Temple's bound with a proved gap for an 11-site piece of the triangular lattice in the Hubbard model

The sites, with one orbital each, lie on a triangular grid:

 1   2       3   4
   5   6   7   8
     9  10  11

The 19 nearest-neighbour bonds are 1–2, 3–4, 5–6–7–8, 9–10–11, 1–5, 2–5, 2–6, 3–7, 3–8, 4–8, 5–9, 6–9, 6–10, 7–10, 7–11 and 8–11. The Hamiltonian is H = −t Σ hᵢⱼ + U Σ nᵢ↑nᵢ↓, where hᵢⱼ = Σσ (c†ᵢσ cⱼσ + h.c.) hops along a bond. Here t = 1 and U = 2, so energies are in units of t.

With four electrons and total spin 0, this finite lattice model has 1,210 multiplets, with energies E₀ ≤ E₁ ≤ …. We bound E₀ from both sides, using only products of the Hamiltonian with vectors.

Bounds are rounded outwards: lower ones (including Temple's ρ) down, and upper ones (the mean energies) up. Differences and percentages come from the printed numbers.

Temple's inequality says that a state with mean energy m and variance σ² gives E₀ ≥ m − σ²/(ρ − m), provided that m < ρ ≤ E₁. It follows from ⟨(H − E₀)(H − ρ)⟩ ≥ 0. A Ritz value for E₁ is an upper bound, so it can't serve as ρ. But the repulsion is positive, so no level Eⱼ falls as U grows, and at U = 0 all are known. The one-electron levels are −3.7685, −2.7563, −1.5217, −0.5159, 0.1712, 0.6727, 0.7373, 1.3819, 1.4787, 2 and 2.1208. Listing their occupations from the lowest up, the free singlets begin:

level | occupations | energy
E₀ | 22 | −13.0496
E₁ | 211 | −11.8150
E₂ | 2101 | −10.8092
E₃ | 121 | −10.8028
E₄ | 202 | −10.5804
E₅ | 21001 | −10.1221

So ρ = −11.816 is valid at U = 2. The trial states are Lanczos vectors grown from the free ground singlet, which has Σ⟨nᵢ↑nᵢ↓⟩ = 2×0.0090 + 2×0.0297 + 2×0.0645 + 2×0.0665 + 2×0.0216 + 0.0219 = 0.4045, and so m ≈ −13.0496 + 2×0.4045. The tridiagonal matrix begins with −12.24, −2.87, −3.04, 2.34, −1.54 on its diagonal and 1.11, 2.44, 5.67, 5.55 beside it. Lehmann's bound is Temple's for the vector of the same Krylov space that makes it highest. Widths are shares of the 0.144 that m gains in all.

Lanczos steps | m ≥ E₀ | σ² | ρ − m | Temple | width | Lehmann | width
0 | −12.2405 | 1.239 | 0.4245 | −15.16 | 2027% | −15.16 | 2027%
1 | −12.370 | 0.0805 | 0.554 | −12.52 | 104% | −12.51 | 97%
2 | −12.38002 | 0.03384 | 0.56402 | −12.441 | 42% | −12.421 | 28%
3 | −12.38308 | 0.00850 | 0.56708 | −12.399 | 11% | −12.394 | 7.6%
4 | −12.38414 | 0.002422 | 0.56814 | −12.3885 | 3.0% | −12.3871 | 2.1%
6 | −12.38451 | 0.000265 | 0.56851 | −12.38498 | 0.33% | −12.38483 | 0.22%
8 | −12.384547 | 0.0000133 | 0.568547 | −12.384571 | 0.017% | −12.384566 | 0.013%

Taking E₀ ≈ −12.384547, after one step the upper bound is off by 0.015 and Temple's by 0.14. The inequality allows the admixed states to sit at ρ, 0.569 above E₀, while their typical excitation energy σ²/(m − E₀) is 0.0805/0.015 ≈ 5.4. The numerical E₁ ≈ −11.095 in place of ρ would narrow Temple's last bracket by a factor of 2.27. Temple's last bound is −12.384571, and Lehmann's best gives −12.384566 ≤ E₀ ≤ −12.384547. This singlet is nondegenerate, with the next at least 0.568547 higher.